The 3dπ level of NB¹¹⁺ at R = 0.5 bohr

An electron in ℝ³ has H = −½Δ − 7/r_A − 5/r_B in atomic units, with A and B fixed 0.5 apart. In ξ = (r_A+r_B)/0.5 and η = (r_B−r_A)/0.5, 3dπ has axial angular momentum m = 1, no node in ξ and one node in η. We enclose the 3dπ eigenvalue E.

Bounds are rounded outwards (lower ones down, upper ones up). Gaps and percentages come from the printed numbers, unless stated otherwise.

At R = 0 the level is the 3d state of charge 12, at −8. 2pπ and 3dπ never cross, so at large R they end at −49/8 (n = 2 on A) and −25/8 (n = 2 on B), 3dπ with parabolic numbers n₁ = 0, n₂ = 0. The united-atom series −8 − (16/9)R² estimates −8.44, without proof.

With E = −8p², 2r_Ar_B(H−E) splits into
X = −∂(ξ²−1)∂ + 1/(ξ²−1) + p²(ξ²−1) − 6ξ on ξ > 1 and Y = −∂(1−η²)∂ + 1/(1−η²) + p²(1−η²) − η on |η| < 1.
Let α be X's lowest eigenvalue, and β Y's second. Both grow with p, and they cancel at the p of 3dπ. So any p and λ with α ≥ λ ≥ −β prove E ≥ −8p², and the reverse inequalities prove the reverse.

For a lower bound take p = 1.02 and λ = −6.6, and put ν = 6/2p = 50/17 and x = 2.04(ξ−1). Expand in Laguerre functions, f = √x e^(−x/2) Σ cₖLₖ⁽¹⁾(x), whose squared norms go as the binomials C(k+1,1). X is the diagonal 4.08(k+1) − ν(ν−1) − 6, plus D†D with D = x d/dx + x/2 − 33/17, minus 1.02/(x+4.08). D†D is a sum of squares that link neighbouring k. The last term is −1/4 plus more squares, since f²x/(x+4.08) is the minimum of (f−d)² + xd²/4.08 over a second series d with coefficients dₖ. Dropping the squares that reach k ≥ 2 can only lower X + 6.6. It leaves a diagonal tail ≥ 6.88 and this form, exact in the proof and rounded here:
−1.279c₀² + 5.601c₁² + (1.441c₀ + 2c₁)² + 0.25(c₀ − d₀)² + 0.5(c₁ − d₁)² + 0.1225(d₀ − d₁)².
Gaussian elimination, here and below on the exact form, gives the pivots 0.373 (d₀), 0.880 (c₀), 0.575 (d₁), 0.567 (c₁). Each negative one counts an eigenvalue under λ, and with no negative pivot, α ≥ −6.6.

On series Σ (2l+1)uₗPₗ⁽¹⁾(η) of associated Legendre functions, Y − 6.6 has the form Σ C(l+1,2)[(2l+1)(l²+l−7.6)uₗ² + (l+2)(uₗ−uₗ₊₁)² + 1.0404(l+2)(l+3)(uₗ−uₗ₊₂)²/(2l+3)]. Dropping the squares that reach l ≥ 6 leaves a tail ≥ 34.4 and this symmetric 5×5 band matrix:
l | diagonal | to l+1 | to l+2 | pivot
1 | −11.30 | −3 | −2.497 | −11.3
2 | −0.08229 | −12 | −8.918 | 0.714
3 | 250.1 | −30 | −20.81 | 70.6
4 | 1215 | −60 | – | 687
5 | 3777 | – | – | 3753
With one negative pivot, β ≥ 6.6 and E ≥ −8(1.02)² ≥ −8.33.

For an upper bound keep every square, but set the coefficients with k ≥ 2 or l ≥ 6 to zero, which can only raise α and β. At p = 1.01, λ = −6.65 and ν = 300/101, X + 6.65 gives
−1.412c₀² + 5.255c₁² + (1.470c₀ + 2c₁)² + 2(0.4703c₁)² + 0.25(c₀ − d₀)² + 0.5(c₁ − d₁)² + 0.1238(d₀ − d₁)² + 0.3713d₁²,
which is about −0.60 at (d₀, c₀, d₁, c₁) = (4, 7, 0, −2), so α < −6.65. Y − 6.65 gives Σ C(l+1,2)[(2l+1)(l²+l−7.65)uₗ² + (l+2)(uₗ−uₗ₊₁)² + 1.0201(l+2)(l+3)(uₗ−uₗ₊₂)²/(2l+3)]:
l | diagonal | to l+1 | to l+2 | pivot
1 | −11.50 | −3 | −2.448 | −11.5
2 | −1.006 | −12 | −8.744 | −0.224
3 | 247.6 | −30 | −20.40 | 825
4 | 1249 | −60 | – | 1383
5 | 3939 | – | – | 3937
With 2 negative pivots, β < 6.65 and E < −8.16.

Keeping N Laguerre and L Legendre terms, and tuning p, gives these bounds on E. The spreads are the distances between the two bounds on α, and on β, at the true p.
N | L | α spread | β spread | lower | upper | gap/(−E) | time
0 | 0 | – | – | −11.9 | none | – | 4 ms
2 | 3 | 0.03 | 0.6 | −8.97 | −8.23 | 9.0% | 10 ms
2 | 5 | 0.03 | 0.0002 | −8.271 | −8.236 | 0.42% | 8 ms
3 | 5 | 0.0003 | 0.0002 | −8.25084 | −8.25029 | 0.0067% | 8 ms
4 | 7 | 2×10⁻⁵ | 9×10⁻⁹ | −8.250467 | −8.250449 | 0.00022% | 9 ms
5 | 7 | 1×10⁻⁶ | 9×10⁻⁹ | −8.2504581 | −8.2504565 | 1.9×10⁻⁵% | 7 ms
6 | 7 | 2×10⁻⁷ | 9×10⁻⁹ | −8.25045734 | −8.25045713 | 2.5×10⁻⁶% | 8 ms
The first row, with no squares, solves 4p + 3/p − 9/p² = 1.25. With long cuts but one whole group of squares omitted, the bound is −9.46 without D†D (15% too low), −9.45 without (1−η) (15% too low), −8.98 without p²(1−η²) (8.8% too low) and −8.36 without the differences of the dₖ (1.3% too low). The estimate −8.44 was 2.3% too low.

Uncertified, the eigenfunctions of X and Y for 3dπ have ⟨ξ⟩ = 2.646, ⟨ξ²⟩ = 8.020, ⟨η⟩ = −0.034 and ⟨η²⟩ = 0.431. So ⟨1/r_A⟩ = 4(2.646 − 0.034)/(8.020 − 0.431) = 1.38, ⟨1/r_B⟩ = 4(2.646 + 0.034)/(8.020 − 0.431) = 1.41. Their unrounded values give ⟨−½Δ⟩ = 8.45 and, by the virial theorem, dE/dR = −0.40.

Changing the number of η nodes from 1, cuts that reach a gap of 0.01% before rounding give:
level | ξ, η nodes | p | N | L | E
2pπ | 0, 0 | 1.3 | 3 | 5 | [−14.034, −14.033]
3dπ | 0, 1 | 1.0 | 3 | 5 | [−8.2509, −8.2502]
4fπ | 0, 2 | 0.76 | 4 | 5 | [−4.5949, −4.5944]
5gπ | 0, 3 | 0.60 | 5 | 6 | [−2.9052, −2.9050]
6hπ | 0, 4 | 0.50 | 5 | 7 | [−2.0083, −2.0080]